Exactly solvable pieces for the spin-1 Heisenberg model on the line graph of the simple cubic lattice, J = (1, 1)

Spins 1 sit on the infinite line graph of the simple cubic lattice (a site on each of its bonds, with two sites joined if those bonds meet). Its 3D cell has three sites (A1 to A3), and A2(0,1,0) is A2 shifted by (0,1,0) cells. Each cell's 15 bonds form two symmetry classes:
class 1, J₁ = 1: A1–A2, A1–A2(0,1,0), A1–A2(0,0,1), A1–A2(0,1,1), A1–A3, A1–A3(1,0,0), A1–A3(0,1,0), A1–A3(1,1,0), A2–A3, A2–A3(1,0,0), A2–A3(0,0,−1), A2–A3(1,0,−1) (making a connected net)
class 2, J₂ = 1: A1–A1(0,1,0), A2–A2(0,0,1), A3–A3(1,0,0) (making chains)
H = Σ J Sᵢ·Sⱼ counts each bond once, with ħ = 1. Bound the ground-state energy per site, e.

Decimal bounds are rounded outwards (lower ones down, upper ones up). Gaps and percentages come from the printed numbers.

Let cₖ be the mean of ⟨S·S⟩ over class k. The classes have 4 and 1 bonds per site, so e = 4c₁ + c₂. An operator inequality on a small piece, averaged over its symmetry copies, constrains c₁ and c₂ in any state. Minimizing e under such constraints gives a lower bound. A piece's sites are numbered as listed, and a sum of spins shares its letter with its quantum number.

Single bonds allow −2 ≤ c₁, c₂ ≤ 1, so e ≥ −10, with the optimum c = (−2, −2).

Stars.
(a) On the ten-arm star {A1, A2, A3, A1(0,1,0), A1(0,−1,0), A2(0,1,0), A2(0,0,1), A3(1,0,0), A3(0,1,0), A2(0,1,1), A3(1,1,0)}, K = S₂+…+S₁₁ and T = S₁+K give S₁·K = (1/2)T(T+1) − (1/2)K(K+1) − 1, with minimum −11 at (K, T) = (10, 9) (next −10 at (9, 8), then −9 at (8, 7)). Its bonds 1–2, 1–3, 1–6, 1–7, 1–8, 1–9, 1–10, 1–11 (class 1) and 1–4, 1–5 (class 2) give 8c₁ + 2c₂ ≥ −11, which the last optimum's −20 violates.
By (a), e = (1/2)(8c₁ + 2c₂) ≥ −11/2, now at c = (−9/8, −1).

Simplices.
(b) On the 6-site simplex {A1, A2, A3, A1(0,−1,0), A2(0,0,1), A3(1,0,0)}, T = S₁+…+S₆ gives (the sum of all pairs' products among S₁, S₂, S₃, S₄, S₅, S₆) = (1/2)T(T+1) − 6, with minimum −6 at T = 0 (next −5 at 1, then −3 at 2). Its twelve class-1 and three class-2 bonds give 12c₁ + 3c₂ ≥ −6, which the last optimum's −33/2 violates.
By (b), e = (1/3)(12c₁ + 3c₂) ≥ −2, now at c = (−3/4, 1).

Complete multipartite pieces.
(c) On the complete multipartite graph of 1 + 1 + 2 + 2 sites {A2, A2(0,0,1), A1, A1(0,−1,0), A3, A3(1,0,0)}, K = S₃+S₄, L = S₅+S₆ and T = S₁+S₂+K+L give S₁·S₂ + S₁·K + S₁·L + S₂·K + S₂·L + K·L = (1/2)T(T+1) − (1/2)L(L+1) − (1/2)K(K+1) − 2, with minimum −8 at (K, L, T) = (2, 2, 0) (next −7 at (2, 2, 1)). Its twelve class-1 and one class-2 bonds give 12c₁ + c₂ ≥ −8, which the last optimum's −8 just meets.
They gain nothing, as c = (−3/4, 1) still satisfies all 7 inequalities kept for these pieces. The others aren't listed here.

Pieces with weighted inner bonds gain nothing, as c = (−1/2, 0) has the same energy and satisfies the earlier ones and all 170 inequalities kept for these pieces, which aren't listed here.

Trial states give upper bounds.
Put A3 down and A1 and A2 up, reversing with each step along the third axis. Then 8 of 12 and 1 of 3 bonds are antiparallel, so c = (−1/3, 1/3) and e ≤ −1.
On each antiparallel bond, with i up and j down, now apply exp(−2iθ SˣᵢSʸⱼ), and write s = sin θ, u = cos θ. These gates commute, and a partner of spin S shortens a site's mean spin by u^(2S). Summing 2S over a site's partners gives m = 12. With g = uᵐ⁻¹, a gated bond's ⟨S·S⟩ is multiplied by gᵢgⱼ + s(gᵢ + gⱼ), and any other's by u^(2S) for each partner that its ends don't share:
  c₁ = (1/3)u¹² − (2/3)u²² − (4/3)su¹¹
  c₂ = (2/3)u¹² − (1/3)u²² − (2/3)su¹¹
At s = 0.13, c ≈ (−0.40959, 0.24660) and e ≤ −1.3917.
Or isolate the triangle {A1, A2, A3}, repeated in every cell. Rotation-averaged ground states make all other bonds vanish. On {A1, A2, A3}, T = S₁+S₂+S₃ gives S₁·S₂ + S₁·S₃ + S₂·S₃ = (1/2)T(T+1) − 3, with minimum −3 at T = 0. So e ≤ (−3)/3 = −1.

Each row keeps the pieces above it, except in the last column. Gaps run from the exact fractions above to the −1.3917 of the gated state, relative to its magnitude.
pieces added | inequalities kept for these pieces (the strongest for each left side) | e ≥ | gap | e ≥ from these and single bonds
single bonds | 4 | −10.0000 | 619% | −10.0000
stars | 7 | −5.5000 | 295% | −5.5000
simplices | 4 | −2.0000 | 44% | −2.0000
complete multipartite pieces | 7 | −2.0000 | 44% | −4.0000
pieces with weighted inner bonds | 170 | −2.0000 | 44% | −2.0000
The last column also rests on:
  28c₁ + 7c₂ ≥ −14, from weights 3 (3–4, 3–5, 3–6, 4–5, 4–6, 5–6), 2 (1–3, 1–4, 1–5, 1–6, 2–3, 2–4, 2–5, 2–6) and 1 (1–2) on the 6-site simplex {A1, A2, A3, A1(0,−1,0), A2(0,0,1), A3(1,0,0)}
  for complete multipartite pieces, e = (2/3)c₂ + (1/3)(12c₁ + c₂) ≥ −4/3 − 8/3 = −4
  for pieces with weighted inner bonds, e = (1/7)(28c₁ + 7c₂) ≥ −2
Of the inequalities kept in all rows together, 184 aren't printed above, as no bound in the table needs them.

So −2.0000 ≤ e ≤ −1.3917. With e ≤ −1.3917, single bonds and the lettered inequalities force −0.750 ≤ c₁ ≤ 0.153.

Varying J₂ alone also uses:
  6c₁ + 5c₂ ≥ −8, from weights 2 (1–2, 1–3, 1–4, 1–5) and 1 (3–4, 3–5, 4–5) on the 5-site piece {A1, A1(0,1,0), A2, A1(0,−1,0), A2(0,0,1)}
  24c₁ + 4c₂ ≥ −12, from weights 2 (1–2, 1–3, 1–4, 1–5, 1–6, 1–7, 1–8, 1–9) and 1 (2–3, 2–4, 2–5, 3–4, 3–5, 4–5, 6–7, 6–8, 6–9, 7–8, 7–9, 8–9) on the 9-site piece {A1, A2, A3, A2(0,0,1), A3(1,0,0), A2(0,1,0), A3(0,1,0), A2(0,1,1), A3(1,1,0)}
  32c₁ + 4c₂ ≥ −17, from weights 3 (1–2, 1–3, 1–4, 1–5, 1–6, 1–7, 1–8, 1–9) and 1 (2–3, 2–4, 2–5, 3–4, 3–5, 4–5, 6–7, 6–8, 6–9, 7–8, 7–9, 8–9) on the 9-site piece {A1, A2, A3, A2(0,0,1), A3(1,0,0), A2(0,1,0), A3(0,1,0), A2(0,1,1), A3(1,1,0)}
The bound is then a broken line:
J₂ | optimal c | e ≥
0 to 1/2 | (−21/32, 1) | −21/8 + J₂
1/2 to 2/3 | (−5/8, 3/4) | −5/2 + (3/4)J₂
2/3 to 1 | (−1/2, 0) | −2
1 to 2 | (−1/7, −10/7) | −4/7 − (10/7)J₂